Extinction rate of a population with splitting and coalescence

Each site of an infinite chain is empty (0) or holds a particle (1). Strings of adjacent sites change as follows:
1 → 0 at rate 1
010 → 101 at rate 1
11 → 10 and 11 → 01 at rate 0.5 each
Bound the gap α above the empty state: the supremum of the rates at which the mean particle number decays exponentially from every finite start.

Bounds are rounded outwards (lower ones down, upper ones up). The percentage width comes from the printed bounds.

Let [w] count the occurrences of a pattern w, with * for any site, and let a prime denote the expected rate of change. Empty sites can be eliminated, as in [10] = [1] − [11]. Then
[1]′ = −3[11] + [111]
[11]′ = −3[11] + 2[1*1] − 3[111] − [1*11] − [11*1] + 2[1111]
[1*1]′ = [1] − 2[11] − 4[1*1] + 2[111] + 2[1**1] − 0.5[1*11] − 0.5[11*1] − 2[1111] − [1**11] + [1*111] − [11**1] + [111*1]
[111]′ = −5[111] + [1*11] + [11*1] − 3[1111] − 2[11*11] + 2[11111]

Lower bounds. These equations need not close. It is enough to find a combination F, at least a multiple of the particle number, with F′ ≤ −γF in every finite configuration; then α ≥ γ.
- F = [1] has F′ = −3[11] + [111]. On the configurations 1, 11, 101, 111, 1001, 1011, 1101, 1111, −F′/F is 0, 1.50, 0, 1.67, 0, 1.00, 1.00, 1.75. In general −F′ = 2[11] + [011] ≥ 0, which does not show decay.
- F = 30[1] − 17[11] − 9[1*1] + 8[111] = 12[1] + 9[01] + 9[001] + [011] has F′ = −9[1] − 21[11] + 2[1*1] + 23[111] − 18[1**1] + 29.5[1*11] + 29.5[11*1] − 40[1111] + 9[1**11] − 9[1*111] + 9[11**1] − 16[11*11] − 9[111*1] + 16[11111]. On the configurations 1, 11, 101, 111, 1001, 1011, 1101, 1111, −F′/F is 0.30, 0.91, 0.31, 0.80, 0.60, 0.54, 0.54, 0.72. In general −F′ − 0.3F = 0.4[11] + 1.4[011] + 4.5[0011] + 0.7[0101] + [0111] + 9[1001] + 10.8[1100] + 9[00011] + 9[01001] + 2[01011] ≥ 0, so α ≥ 0.3.

Upper bounds. Ending the process once its particles span more than 3 sites only speeds the decay. The shapes 1, 11, 101, 111 then have the generator G = [[−2,0,1,0], [3,−3,0,0], [2,0,−4,0], [0,3,2,−5]]. The vector f = (15, 25, 11, 26) has −Gf = (19, 30, 14, 33) ≤ 1.28f, so α ≤ 1.28. Widths 2, 4, 6, 9, 12 with f optimized give 2.01, 0.776, 0.533, 0.455, 0.4360 (the last in 3 s).

An F with F′ ≥ −γF likewise gives α ≤ γ. Linear programs over the patterns up to each length, verified in integers, give:
length | α ≥ | α ≤ | seconds
1 | none | 2.00 | 0.2
2 | none | 1.00 | 0.2
3 | 0.310 | 0.758 | 0.2
4 | 0.373 | 0.587 | 0.2
5 | 0.411 | 0.512 | 0.3
6 | 0.425 | 0.475 | 0.7
8 | 0.4289 | 0.446 | 12

So 0.4289 ≤ α ≤ 0.4360, a width of 1.6% of the upper bound. Of the lengths tried, 3 is the first to prove exponential extinction.